Lower bounds from smaller clusters, for charges (+4, +3, −3, −3) of masses (∞, 10, 2, 1)

Four point charges move in continuous three-dimensional space, with H = Σ pᵢ²/2mᵢ + Σᵢ<ⱼ qᵢqⱼ/rᵢⱼ and ħ = 1. Particles 1 to 4 have charges +4, +3, −3, −3 and masses ∞, 10, 2, 1. E is the bottom of the spectrum. Labels such as 13 name groups of particles. Bound E by splitting H.

Bounds are rounded outwards (lower ones down, upper ones up). Gaps, and percentages of them, come from the printed numbers.

If H is split into pieces, E is at least the sum of their ground energies. An attraction −g/r with kinetic energy νk²/2, where the momentum k is conjugate to the separation, has the ground energy −g²/(2ν). An isolated pair has ν = 1/mᵢ + 1/mⱼ:
attracting pairs | g | ν | energy alone
13 | 12 | 0.5 | −144
14 | 12 | 1 | −72
23 | 9 | 0.6 | −67.5
24 | 9 | 1.1 | −36.82

Drop the repulsions (12, 34) and divide each particle's kinetic energy equally among its attractions. Rounded down, the pairs get ν₁₃ = 0.25; ν₁₄ = 0.5; ν₂₃ = 0.3; ν₂₄ = 0.55, so E ≥ −½[144/0.25 + 144/0.5 + 81/0.3 + 81/0.55] ≥ −640.64. Better, particle 2 gives all to 23; 3 gives 0.69 to 13 and 0.31 to 23; 4 gives 0.57 to 14 and 0.43 to 24. Then ν₁₃ = 0.345; ν₁₄ = 0.57; ν₂₃ = 0.255; ν₂₄ = 0.43, and E ≥ −½[144/0.345 + 144/0.57 + 81/0.255 + 81/0.43] ≥ −588.03.

Any combination Σcₙpₙ with cⱼ − cᵢ = 1 (and c₁ = 0) is conjugate to the separation of i and j. A semidefinite program picks
k₁₃ = 0.203p₂ + p₃ + 0.067p₄, ν₁₃ = 0.386
k₁₄ = 0.083p₂ + 0.024p₃ + p₄, ν₁₄ = 0.647
k₂₃ = −0.428p₂ + 0.572p₃ − 0.118p₄, ν₂₃ = 0.342
k₂₄ = −0.181p₂ − 0.043p₃ + 0.819p₄, ν₂₄ = 0.514
To three decimals, Σνk² is 0.1p₂² + 0.499p₃² + 0.998p₄², and twice the kinetic energy is 0.1p₂² + 0.5p₃² + p₄². Unrounded, the latter minus the former is positive semidefinite. So E ≥ −½[144/0.386 + 144/0.647 + 81/0.342 + 81/0.514] ≥ −495.03.

A triple can also keep part of a repulsion. Each takes a positive part of the kinetic form, which fixes its three ν (rounded here, with their shares of the isolated values; the rest of each is spent in triples that lack that pair). Its energy is at least inf (hφ)/φ for its Hamiltonian h and any φ > 0 (Barta). Here log φ is a polynomial of 255 terms in compactified distances, and Bernstein expansions verify the infimum. With optimized shares:
134: potential −5.64/r₁₃ − 7.56/r₁₄ + 7.2/r₃₄, with ν₁₃ = 0.2174 (43%), ν₁₄ = 0.3846 (38%), ν₃₄ = 0.4552 (30%). Its pair 14 alone would have −74.30, and the triple is above −75.108.
234: potential −1.35/r₂₃ − 2.25/r₂₄ + 1.8/r₃₄, with ν₂₃ = 0.07425 (12%), ν₂₄ = 0.16988 (15%), ν₃₄ = 0.03886 (2.6%). Its pair 24 alone would have −14.90, and the triple is above −15.030.
123: potential −6.36/r₁₃ − 7.65/r₂₃ + 8.52/r₁₂, with ν₁₃ = 0.2771 (55%), ν₂₃ = 0.4009 (67%), ν₁₂ = 0.0167 (17%). Its pair 13 alone would have −72.99, and the triple is above −73.537.
124: potential −4.44/r₁₄ − 6.75/r₂₄ + 3.48/r₁₂, with ν₁₄ = 0.5547 (55%), ν₂₄ = 0.6854 (62%), ν₁₂ = 0.0086 (8.6%). Its pair 24 alone would have −33.24, and the triple is above −41.837.
So E ≥ −75.108 − 15.030 − 73.537 − 41.837 ≥ −205.52.

From above, 200 correlated Gaussians give E ≤ −182.47, in ball arithmetic. Relative to that energy:
pieces | E ≥ | gap | seconds
pairs, equal shares | −640.64 | 251% | –
pairs, tuned shares | −588.03 | 222% | –
pairs, mixed momenta | −495.03 | 171% | 0.03
triples | −205.52 | 13% | 140
Thus −205.52 ≤ E ≤ −182.47, from the row for triples. Triples close 93% of the gap that pairs leave.

The rest is uncertified. The triples' own trial energies add up to −203.74, so up to about 7.7% of their gap comes from bounding them, and the rest from the splitting. With the repulsions dropped, the best triples would give about −475. In the Gaussian state the repulsion is 65.6 (12) and 50.4 (34), or 37% of the pairs' gap of 312.56. Each triple's mean in that state exceeds its bound. The last column is the loss, relative to |E|, of the best splitting without that triple and its copies.
triple | mean | excess, over all copies | loss without it
134 | −66.533 | 8.575 | 23%
234 | −8.592 | 6.438 | 3.7%
123 | −69.757 | 3.780 | 62%
124 | −37.595 | 4.242 | 19%

The relaxations' optimal ⟨1/r⟩, beside the Gaussian state's:
pairs | coupling | pairs' optimum | triples' optimum | Gaussians
12 | +12 | dropped | 6.9 | 5.47
13 | −12 | 31.1 | 19 | 22.9
14 | −12 | 18.5 | 9.1 | 6.49
23 | −9 | 26.3 | 11 | 6.10
24 | −9 | 17.5 | 9.9 | 8.21
34 | +9 | dropped | 3.9 | 5.60